Two-electron density-matrix bounds for AlF₂⁻ with F1–Al–F2 at 150°, (8e, 7o)

The model geometry is C2v, with these bond lengths in Å: each Al–F 1.73. Angle: F1–Al–F2 101°. From there the angle F1–Al–F2 is set to 150°. H is the Coulomb Hamiltonian of 8 electrons in the 7 natural orbitals of a ¹A₁ CASSCF/cc-pVDZ solution, with 12 inner orbitals (7 a₁, 1 b₁, 4 b₂) kept full. This finite model is defined by its integrals in double precision, and its lower bounds say nothing about the continuum.

Orbitals (C2v labels; main atomic weights; outer means beyond the valence shells):
1 (b₁): π(Al–F); F 2p 93%
2 (a₂): nonbonding π; F 2p 99%
3 (a₁): in-plane π(Al–F); F 2p 82%, Al 3p 10%
4 (b₂): nonbonding; F 2p 91%
5 (a₁): partly outer F p
6 (b₂): outer F p
7 (b₁): partly outer F p

The determinant Φ with occupations |2222000⟩ lies at −440.8942 hartree. E is H's lowest singlet eigenvalue, in millihartree (mEh) from there, and −E will be called the correlation energy. How closely does each positivity condition bound E, and what does it forbid?

Energy bounds are rounded outwards (lower ones down, upper ones up). The gaps and percentages that follow come from the printed numbers, and are rounded down where marked ≥.

⟨H⟩ is linear in the one- and two-electron density matrices (the moments), so its minimum under conditions that every state obeys is a lower bound, here certified in interval arithmetic. The minimizing moments are called the optimum. With annihilators a, occupations n = a†a and their total N, ⟨B†B⟩ ≥ 0 for any linear combination B of monomials aa (D), a†a† (Q) or a†a (G). For aaa (T1) or a†aa (T2), the three-electron terms cancel in ⟨B†B + BB†⟩ ≥ 0. The moments are spin-invariant, and obey the sum rules ⟨X(N − 8)⟩ = ⟨XS_z⟩ = 0 for X = 1 or a†a. So the 8 electrons form 10 singlet and 18 triplet pairs, and the 6 holes 6 and 9. The 197 distinct moments fill blocks of these sizes.
operators | A₁ | A₂ | B₁ | B₂
D, Q, spin 0 | 10 | 6 | 6 | 6
D, Q, spin 1 | 3 | 6 | 6 | 6
G, spin 0 | 13 | 12 | 12 | 12
G, spin 1 | 13 | 12 | 12 | 12
T1, spin 1/2 | 28 | 28 | 28 | 28
T1, spin 3/2 | 8 | 11 | 8 | 8
T2, spin 1/2 | 86 | 85 | 86 | 86
T2, spin 3/2 | 36 | 39 | 36 | 36

H couples Φ by V = 196 mEh to a function with occupations |2211110⟩ that lies Δ = 3342 above it, so those two alone reach about Δ/2 − √(V² + Δ²/4) = −11. Full CI (136 ¹A₁ functions) gives a state Ψ with the leading weights |2222000⟩ 0.978, |2211110⟩ 0.0052, |2121101⟩ 0.0028, |1212101⟩ 0.0023, |2112011⟩ 0.0020, |1221011⟩ 0.0019 and occupations 1.994, 1.993, 1.985, 1.984, 0.018, 0.014, 0.013. Ψ proves E ≤ −62.3643 and is numerically exact, so a lower bound's gap to that is its own slack. Among cheaper upper bounds, CISD (28 functions) gives −60.89, CISDT (69 functions) gives −61.62 and CISDTQ (117 functions) gives −62.3561.

In the ladder, Pauli caps each spin orbital at one electron. An eigenvalue is the least value of a condition's mean square over B with coefficients of norm 1, and the last column has those below −10⁻⁵ of the next two conditions, at each optimum.
conditions | E ≥ | gap | gap over −E | seconds | eigenvalues
D | −9564 | 9501.6357 | 15236% | 0.04 | Q −3.0, G −12
D+Pauli | −8511 | 8448.6357 | 13547% | 0.05 | Q −1.0, G −6.0
DQ | −186.6 | 124.2357 | 199% | 0.06 | G −0.14, T1 −0.052
DG | −70.29 | 7.9257 | 13% | 0.1 | Q −0.0065, T1 −0.0039
DQG | −64.81 | 2.4457 | 3.9% | 0.1 | T1 −0.0011, T2 −0.0021
DQG+T1 | −63.188 | 0.8237 | 1.3% | 0.3 | T2 −0.0013
DQG+T2 | −62.4054 | 0.0411 | 0.066% | 1.0 | –
DQG+T1+T2 | −62.4052 | 0.0409 | 0.066% | 1.1 | –

D alone lets orbital 4 [nonbonding] hold 3.55 electrons, and Pauli closes 11% of the D gap.

The D+Pauli optimum violates Q, for example on orbital 2 [nonbonding π]. For B = a†₂↑a†₂↓, B†B = (1−n₂↑)(1−n₂↓) = 1 − n₂↑ − n₂↓ + n₂↑n₂↓ has the mean 0.001 in Ψ, but −1.000 in that optimum. In all, Q closes 99% of the D+Pauli gap. Imposing this inequality alone gains next to nothing.

The DQ optimum violates G, for example on orbitals 3 [in-plane π(Al–F)] and 4 [nonbonding]. Take B₁ = a†₄↑a₃↓ and B₂ = a†₃↑a₄↓.
rounded mean of | Ψ | DQ
B₁†B₁ = n₃↓(1−n₄↑) = n₃↓ − n₃↓n₄↑ | 0.005 | 0.002
B₂†B₂ = (1−n₃↑)n₄↓ = n₄↓ − n₃↑n₄↓ | 0.005 | 0.001
B₁†B₂ = a†₃↓a₄↑a†₃↑a₄↓ = −a†₃↑a†₃↓a₄↓a₄↑ | −0.003 | −0.012
In the last column the cross term's size exceeds the Cauchy–Schwarz limit √(0.002×0.001) = 0.001. For B = B₁ + B₂, ⟨B†B⟩ = 0.002 + 0.001 − 2×0.012 = −0.021, against 0.004 in Ψ. In all, G closes 98% of the DQ gap. Imposing this 2×2 block alone gives E ≥ −185.0, or 1.3% of the gain from G. All of G on these 2 orbitals gives E ≥ −184.0, or 2.1% of that gain.

The DG optimum violates Q, for example on orbitals 2 [nonbonding π] and 7 [partly outer F p]. Take B₁ = a†₇↑a†₇↓ and B₂ = a†₂↑a†₂↓.
rounded mean of | Ψ | DG
B₁†B₁ = (1−n₇↑)(1−n₇↓) = 1 − n₇↑ − n₇↓ + n₇↑n₇↓ | 0.9888 | 0.9902
B₂†B₂ = (1−n₂↑)(1−n₂↓) = 1 − n₂↑ − n₂↓ + n₂↑n₂↓ | 0.0011 | 0.0008
B₁†B₂ = a₇↓a₇↑a†₂↑a†₂↓ = a†₂↑a†₂↓a₇↓a₇↑ | −0.0327 | −0.0523
In the last column the cross term's size exceeds the Cauchy–Schwarz limit √(0.9902×0.0008) = 0.0281. For B = B₁ + 13B₂, ⟨B†B⟩ = 0.9902 + 169×0.0008 − 26×0.0523 = −0.2344, against 0.3245 in Ψ. In all, Q closes 69% of the DG gap. Imposing this 2×2 block alone gives E ≥ −70.23, or 1.1% of the gain from Q. All of Q on these 2 orbitals gives E ≥ −70.08, or 3.8% of that gain.

The DQG optimum violates T1, for example on orbitals 1 [π(Al–F)], 2 [nonbonding π], 4 [nonbonding] and 5, 7 [partly outer F p]. Take B₁ = a₄↑a₂↑a₁↑ and B₂ = a₇↑a₅↑a₁↑ (braces are anticommutators).
rounded mean of | Ψ | DQG
{B₁†, B₁} = n₁↑n₂↑n₄↑ + (1−n₁↑)(1−n₂↑)(1−n₄↑) = 1 − n₁↑ − n₂↑ − n₄↑ + n₁↑n₂↑ + n₁↑n₄↑ + n₂↑n₄↑ | 0.9863 | 0.9858
{B₂†, B₂} = n₁↑n₅↑n₇↑ + (1−n₁↑)(1−n₅↑)(1−n₇↑) | 0.0007 | −0.0001
{B₁†, B₂} = [n₁↑ + (1−n₁↑)]a†₂↑a†₄↑a₇↑a₅↑ = a†₂↑a†₄↑a₇↑a₅↑ | 0.0234 | 0.0221
The last column's −0.0001 for B₂ is already impossible, and the cross term makes it worse. For B = B₁ − 27B₂, ⟨B†B + BB†⟩ = 0.9858 − 729×0.0001 − 54×0.0221 = −0.2805, against 0.2330 in Ψ. In all, T1 closes 66% of the DQG gap. Imposing this 2×2 block alone gives E ≥ −64.77, or 2.5% of the gain from T1. All of T1 on these 5 orbitals gives E ≥ −64.69, or 7.4% of that gain.

The DQG optimum violates T2, for example on orbitals 3 [in-plane π(Al–F)], 4 [nonbonding], 5 [partly outer F p], 6 [outer F p] and 7 [partly outer F p]. Take B₁ = a†₇↑a₅↑a₃↑ and B₂ = a†₇↑a₆↑a₄↑.
rounded mean of | Ψ | DQG
{B₁†, B₁} = n₃↑n₅↑(1−n₇↑) + (1−n₃↑)(1−n₅↑)n₇↑ = n₇↑ + n₃↑n₅↑ − n₃↑n₇↑ − n₅↑n₇↑ | 0.0045 | 0.0061
{B₂†, B₂} = n₄↑n₆↑(1−n₇↑) + (1−n₄↑)(1−n₆↑)n₇↑ | 0.0036 | 0.0016
{B₁†, B₂} = [(1−n₇↑) + n₇↑]a†₃↑a†₅↑a₆↑a₄↑ = a†₃↑a†₅↑a₆↑a₄↑ | −0.0038 | −0.0038
In the last column the cross term's size exceeds the Cauchy–Schwarz limit √(0.0061×0.0016) = 0.0031. For B = B₁ + 2B₂, ⟨B†B + BB†⟩ = 0.0061 + 4×0.0016 − 4×0.0038 = −0.0027, against 0.0037 in Ψ. In all, T2 closes 98% of the DQG gap. Imposing this 2×2 block alone gives E ≥ −64.70, or 4.6% of the gain from T2. All of T2 on these 5 orbitals gives E ≥ −64.352, or 19% of that gain.

The DQG+T1 optimum violates T2, for example on orbitals 1 [π(Al–F)], 2 [nonbonding π], 5 [partly outer F p], 6 [outer F p] and 7 [partly outer F p]. Take B₁ = a†₅↓a₇↑a₆↑, B₂ = a†₆↓a₇↑a₅↑, B₃ = a†₂↓a₇↑a₁↑ and B₄ = a†₁↓a₇↑a₂↑.
rounded mean of | Ψ | DQG+T1
{B₁†, B₁} = (1−n₅↓)n₆↑n₇↑ + n₅↓(1−n₆↑)(1−n₇↑) = n₅↓ − n₅↓n₆↑ − n₅↓n₇↑ + n₆↑n₇↑ | 0.00524 | 0.00467
{B₂†, B₂} = n₅↑(1−n₆↓)n₇↑ + (1−n₅↑)n₆↓(1−n₇↑) | 0.00388 | 0.00383
{B₃†, B₃} = n₁↑(1−n₂↓)n₇↑ + (1−n₁↑)n₂↓(1−n₇↑) | 0.00125 | 0.00141
{B₄†, B₄} = (1−n₁↓)n₂↑n₇↑ + n₁↓(1−n₂↑)(1−n₇↑) | 0.00103 | 0.00123
{B₁†, B₂} = −[n₇↑ + (1−n₇↑)]a†₆↑a†₆↓a₅↓a₅↑ = −a†₆↑a†₆↓a₅↓a₅↑ | −0.00271 | −0.00227
{B₁†, B₃} = [n₇↑ + (1−n₇↑)]a†₂↓a†₆↑a₅↓a₁↑ = a†₂↓a†₆↑a₅↓a₁↑ | 0.00022 | 0.00032
{B₁†, B₄} = [n₇↑ + (1−n₇↑)]a†₁↓a†₆↑a₅↓a₂↑ = a†₁↓a†₆↑a₅↓a₂↑ | 0.00020 | 0.00031
{B₂†, B₃} = [n₇↑ + (1−n₇↑)]a†₂↓a†₅↑a₆↓a₁↑ = a†₂↓a†₅↑a₆↓a₁↑ | 0.00020 | 0.00031
{B₂†, B₄} = [n₇↑ + (1−n₇↑)]a†₁↓a†₅↑a₆↓a₂↑ = a†₁↓a†₅↑a₆↓a₂↑ | 0.00022 | 0.00032
{B₃†, B₄} = −[n₇↑ + (1−n₇↑)]a†₁↑a†₁↓a₂↓a₂↑ = −a†₁↑a†₁↓a₂↓a₂↑ | −0.00102 | −0.00122
For B = B₁ + B₂ − 3B₃ − 3B₄, the last column gives ⟨B†B + BB†⟩ = 0.00467 + 0.00383 + 9×0.00141 + 9×0.00123 − 2×0.00227 − 6×0.00032 − 6×0.00031 − 6×0.00031 − 6×0.00032 − 18×0.00122 = −0.00180, against 0.00082 in Ψ. In all, T2 closes 95% of the DQG+T1 gap. Imposing this 4×4 block alone gives E ≥ −63.186, or 0.3% of the gain from T2. All of T2 on these 5 orbitals gives E ≥ −63.183, or 0.6% of that gain.

The optima's moments, here and above, are uncertified. In this selection, n with no arrow counts both spins, and S is an orbital's spin.
rounded mean of | Ψ | DQG+T1+T2 | DQG+T1 | DQG | DQ
n₁ | 1.994 | 1.994 | 1.993 | 1.992 | 1.971
n₂ | 1.993 | 1.993 | 1.992 | 1.992 | 1.965
n₃ | 1.985 | 1.985 | 1.984 | 1.984 | 1.969
n₄ | 1.984 | 1.984 | 1.983 | 1.983 | 1.967
n₅ | 0.018 | 0.018 | 0.019 | 0.021 | 0.054
n₆ | 0.014 | 0.014 | 0.014 | 0.014 | 0.031
n₇ | 0.013 | 0.013 | 0.013 | 0.014 | 0.043
a†₅↑a†₅↓a₄↓a₄↑ | −0.042 | −0.042 | −0.042 | −0.043 | −0.080
a†₅↑a†₅↓a₃↓a₃↑ | −0.041 | −0.041 | −0.042 | −0.044 | −0.083
a†₆↑a†₆↓a₄↓a₄↑ | −0.033 | −0.033 | −0.034 | −0.037 | −0.073
S₅·S₆ | −0.004 | −0.004 | −0.003 | −0.004 | −0.013

So −62.4052 ≤ E ≤ −62.3643. CISD provably holds at least 60.89/64.81 ≥ 93.9% of the correlation energy by DQG, and 60.89/62.4052 ≥ 97.5% by DQG+T1+T2.